Bounds on ground-state correlations in the spinless t–V model on a chain with four-rings, hexagons and five sites per cell at n = 1/2

Spinless fermions move on an infinite one-dimensional lattice with sites A, B, C, D and E in each cell. Each cell's bonds, with the far end's cell offset in brackets, are of four types:
  α: A–C, B–D
  β: A–D, B–C
  γ: C–E, D–E
  δ: C–A(1), D–B(1)
Coordination numbers are 3 for A and B, 4 for C and D, and 2 for E.

  H = Σ_bonds [−t T_ij + V q_i q_j],

with T_ij = c†_i c_j + h.c. and q_i = n_i − ½. Here t = 1 and V = 1.5. There are n = 1/2 fermions per site, or 5/2 per cell, and e is the ground-state energy per site. What can be proved about ⟨q(C0) q(A1)⟩ and ⟨T(A0,C0)⟩ and about other local means, in any ground state averaged over the translations and point symmetries of H? Sites are named by position, so B1 is site B of cell 1.

Bounds and proved ranges are rounded outwards (lower ends down, upper ends up). Percentages and ratios come from the printed numbers.

Averaging also over the particle–hole symmetry changes none of the means bounded here. The state's expectation values (moments) have the given density, and obey four more kinds of constraint. Minimizing and maximizing a mean over all symmetric moments that do so is a semidefinite program, whose dual certifies the range.

Positivity: ⟨O†O⟩ ≥ 0 for every O on one bond, and for all linear combinations of the following. Operators are taken from windows: those of radius 0 to 5, counted in bonds, around the site E0 hold 1, 3, 7, 11, 17 and 21 sites. The largest supplies c_i. That of radius 3 supplies n_i; c†_i c_j; c_i c_j; q_i c_j; q_i c_l. Here a pair i, j is a bond; l is two bonds from i. Adjoints are included. Positivity is also imposed for all O on the sites A0 B0 C0 D0 E0 A1. These involve 778 moments and give e ≥ −0.9675.

Energy: a ground state lies below every trial state. Uncorrelated sites, filled at random, have energy 0. A Hartree–Fock state in a quadrupled cell (densities that differ by up to 0.76 on equivalent sites) gives e ≤ −0.8698. A matrix-product state of bond dimension 16 gives e ≤ −0.8891. Large domains of trial states with densities 2/5 and 3/5 give e ≤ −0.9494. So the moments' energy is held below −0.9494.

Stationarity: ⟨[H, O]⟩ = 0 for every number-conserving O. A search among O of low degree gave 35 independent equations with no new moments, raising the bound to −0.9653.

Stability: the state is a ground state of H − μN for some chemical potential μ, so ⟨O†[H − μN, O]⟩ ≥ 0. This is imposed for linear combinations of one-site operators from the window of radius 3. Particle–hole symmetry allows μ = 0, so they may add or remove particles. For Hermitian O it is the sum rule ⟨[O, [H, O]]⟩ ≥ 0:
  O = q(C0) gives ⟨T(A0,C0)⟩ + ⟨T(B0,C0)⟩ + ⟨T(C0,E0)⟩ + ⟨T(C0,A1)⟩ ≥ 0.

The table has the proved ranges as constraints are added, and then as some are weakened again.
constraints | ⟨q(C0) q(A1)⟩ | ⟨T(A0,C0)⟩ | seconds
single bonds and energy | −0.2500 to 0.2500 | −1.000 to 1.000 | <0.1
positivity and energy | −0.2078 to −0.1349 | 0.125 to 0.496 | 3
+ stationarity | −0.1839 to −0.1419 | 0.179 to 0.427 | 3
+ stability | −0.1839 to −0.1419 | 0.179 to 0.427 | 3
all four, with the mean-field ceiling −0.8698 | −0.2047 to −0.0364 | 0.000 to 0.616 | 2
no energy ceiling | −0.2190 to 0.0936 | −0.162 to 0.809 | 3
no energy ceiling and no stability | −0.2495 to 0.2500 | −0.848 to 0.852 | 2
For ⟨q(C0) q(A1)⟩, stationarity narrows the range by 42%. With no ceiling it is 7.4 times as wide, and there stability cuts 37% of the range. For ⟨T(A0,C0)⟩, stationarity narrows the range by 33%. With no ceiling it is 3.9 times as wide, and there stability cuts 43% of the range.

With all constraints, the proved ranges are these, beside uncertified values.
mean | bonds apart | proved range | best trial state | mean field
⟨T(A0,C0)⟩ | 1 | 0.179 to 0.427 | 0.311 | 0.358
⟨T(C0,E0)⟩ | 1 | 0.307 to 0.442 | 0.375 | 0.401
⟨T(C0,A1)⟩ | 1 | 0.356 to 0.566 | 0.445 | 0.594
⟨q(C0) q(A1)⟩ | 1 | −0.1839 to −0.1419 | −0.1692 | −0.1086
⟨q(C0) q(E0)⟩ | 1 | −0.181 to −0.119 | −0.164 | −0.096
⟨q(A0) q(D0)⟩ | 1 | −0.173 to −0.101 | −0.144 | −0.052
⟨q(A0) q(B0)⟩ | 2 | 0.079 to 0.165 | 0.136 | 0.017
⟨q(A0) q(B1)⟩ | 2 | 0.078 to 0.175 | 0.135 | −0.001
⟨q(C0) q(D1)⟩ | 2 | 0.041 to 0.143 | 0.104 | −0.00003
⟨q(E0) q(A1)⟩ | 2 | 0.084 to 0.168 | 0.148 | 0.038
⟨q(A0) q(E0)⟩ | 2 | 0.083 to 0.163 | 0.141 | 0.035
⟨q(C0) q(D0)⟩ | 2 | 0.064 to 0.122 | 0.101 | 0.022

The ranges exclude the mean-field value of 10 of these means. The energy itself is known to 1.7% of the 0.9494 gained over the uncorrelated sites: −0.9653 ≤ e ≤ −0.9494.